Band minimum with Rashba spin–orbit coupling and a Zeeman term, in a square lattice with plane group p4mm

A spin-½ particle in the infinite plane has H = p² + 0.3 p₁σy − 0.3 p₂σx + 0.05 σz + V, where p₁ and p₂ are the components of −i∇ along ∇x and across it (on the side of ∇y), and

V = 2.5 C₁ − C₂ + 2 C₃
C₁ = cos x cos y
C₂ = cos 2x cos y + cos x cos 2y
C₃ = cos 2x cos 2y

Lengths are in units of a/2π and energies of (2πħ/a)²/2m, for a square of side a. Reciprocal vectors G = (h, j) have integer entries, and |G|² = h² + j². Bound its least energy E₁ over all Bloch vectors.

Bounds are rounded outwards (lower ones down, upper ones up), and squared distances are rounded up. Percentages come from the printed numbers.

Term by term V ≥ −(2.5×1 + 1×2 + 2×1) = −6.5, and subdividing the cell proves V ≥ v = −3.52. First bound E₀, the least energy of p² + V, whose eigenfunction is positive and so fully symmetric.

function | t = p² | mean square
f₁ = 1 | 0 | 1
f₂ = cos x + cos y | 1 | 1
f₃ = cos x cos y | 2 | 1/4
f₄ = cos 2x + cos 2y | 4 | 1
f₅ = cos 2x cos y + cos x cos 2y | 5 | 1/2
f₆ = cos 2x cos 2y | 8 | 1/4
f₇ = cos 3x + cos 3y | 9 | 1
f₈ = cos 3x cos y + cos x cos 3y | 10 | 1/2
f₉ = cos 3x cos 2y + cos 2x cos 3y | 13 | 1/2
f₁₀ = cos 3x cos 3y | 18 | 1/4

C₁f₁ = f₃
C₂f₁ = f₅
C₃f₁ = f₆
Vf₁ = 2.5 f₃ − f₅ + 2 f₆
C₁f₃ = (1/4) f₁ + (1/4) f₄ + (1/4) f₆
C₂f₃ = (1/4) f₂ + (1/4) f₅ + (1/4) f₇ + (1/4) f₉
C₃f₃ = (1/4) f₃ + (1/4) f₈ + (1/4) f₁₀
Vf₃ = 0.625 f₁ − 0.25 f₂ + 0.5 f₃ + 0.625 f₄ − 0.25 f₅ + 0.625 f₆ − 0.25 f₇ + 0.5 f₈ − 0.25 f₉ + 0.5 f₁₀

Orthogonal to f₁ and f₃, p² + V ≥ t + v ≥ 1 − 3.52 = −2.52. So E = −2.585 is a lower bound if the Schur complement of p² + V − E on f₁ and f₃ is nonnegative. Each other function lowers that by at most the product of its couplings over t + v − E, which leaves [[a, b], [b, c]], with
a = 2.585 − 0.5/4.065 − 1/7.065 ≥ 2.3204
c = 1.27125 − 0.0625/0.065 − 0.390625/3.065 − 0.03125/4.065 − (25/256)/7.065 − 0.0625/8.065 − 0.125/9.065 − 0.03125/12.065 − 0.0625/17.065 ≥ 0.1329
|b| = |0.625 − 0.125/4.065 − 0.3125/7.065| ≤ 0.5501
As a > 0 and ac ≥ b², E₀ ≥ −2.585. From above, f₁ + u f₃ has energy (1.25 u + 0.625 u²)/(1 + 0.25 u²), and u = −0.83 gives E₀ ≤ −0.517. More functions give −0.73438 ≤ E₀ ≤ −0.73437.

Without V the least energy is min [p² − √(0.09 p² + 0.0025)] = −0.05, so E₁ ≥ −3.5700. Multiplying the minimizing spinor plane wave by that eigenfunction gives E₁ ≤ E₀ − 0.05 ≤ −0.7843. Completing squares, H = (p₁ + 0.15σy)² + (p₂ − 0.15σx)² − 0.045 + 0.05σz + V. A gauge field, even a matrix one, can't bring the kinetic energy below that of the spinor's modulus, so this diamagnetic inequality gives E₁ ≥ E₀ − 0.045 − 0.05 ≥ −0.8294. Or give a share s of p² to the spin terms and the rest to V, and add the two parts' least energies. These rows include the best of s = 0.1, 0.2, …, 0.9:

s | spin part ≥ | lattice part ≥ | E₁ ≥
0.2 | −0.1181 | −0.8532 | −0.9713
0.4 | −0.0674 | −1.0174 | −1.0848

V's symmetries, with the spin turned to match and time reversed for each reflection, leave 1/8 of the zone, a triangle with corners Γ = (0, 0), X = (1/2, 0) and M = (1/2, 1/2). Keep 218 spinor waves, and use H ≥ p² − 0.3 |p| − 3.57 on the rest, with |p| ≥ |G| − max |k|, in a Schur complement at energy 0.5, to get a lower matrix. Cut the domain into cells, and let μ be the lower matrix's least eigenvalue at k, which is at most the lowest band there. For any point c, μ − |k − c|² is concave in k, so its least value at the corners bounds the whole cell. With rounded entries, eight triangles give E₁ ≥ −0.8022:

corners | μ there | c | squared distance to c | least difference
Γ, (1/16, 0), (1/32, 1/32) | −0.8013, −0.8003, −0.8008 | (0.02, 0) | 0.0004, 0.0019, 0.0012 | −0.8022
(1/32, 1/32), (1/16, 0), (1/16, 1/16) | −0.8008, −0.8003, −0.7993 | (0.05, 0.02) | 0.0005, 0.0006, 0.0020 | −0.8013
(1/16, 0), (1/8, 0), (1/16, 1/16) | −0.8003, −0.7972, −0.7993 | (0.07, 0.02) | 0.0005, 0.0035, 0.0019 | −0.8012
(1/16, 1/16), (1/8, 0), (1/8, 1/8) | −0.7993, −0.7972, −0.7926 | (0.09, 0.04) | 0.0013, 0.0029, 0.0085 | −0.8011
(1/8, 0), (1/4, 0), (1/8, 1/8) | −0.7972, −0.7827, −0.7926 | (0.13, 0.04) | 0.0017, 0.0160, 0.0073 | −0.7999
(1/8, 1/8), (1/4, 0), (1/4, 1/4) | −0.7926, −0.7827, −0.7605 | (0.17, 0.08) | 0.0041, 0.0128, 0.0353 | −0.7967
(1/4, 0), X, (1/4, 1/4) | −0.7827, −0.7200, −0.7605 | (0.25, 0.08) | 0.0064, 0.0689, 0.0289 | −0.7894
(1/4, 1/4), X, M | −0.7605, −0.7200, −0.6753 | (0.37, 0.21) | 0.0160, 0.0610, 0.1010 | −0.7810

Ritz's value at Γ gives E₁ ≤ −0.801212. The slack is the distance to the best upper bound, as a share of E₀ − E₁ ≈ 0.0668. Now bisect the worst cell repeatedly, each half keeping its parent's bound if that is better. Here the corner values and distances aren't rounded.

method | E₁ ≥ | slack | time
diamagnetic | −0.8294 | 42% | –
sharing, s = 0.2 | −0.9713 | 255% | –
one triangle | −0.8712 | 105% | 68 ms
eight triangles | −0.80178 | 0.85% | 0.7 s
30 triangles | −0.801223 | 0.016% | 2.1 s

So −0.801223 ≤ E₁ ≤ −0.801212. The spin terms gain between 1.33 and 1.34 times what they do without V. At other couplings:

spin–orbit terms times | E₀ − E₁ | without V | a near-best k
0.5 | [0.0541, 0.0542] | 0.0500 | (0, 0)
1 | [0.0668, 0.0669] | 0.0500 | (0, 0)
1.5 | [0.0905, 0.0906] | 0.0630 | (0.16, 0)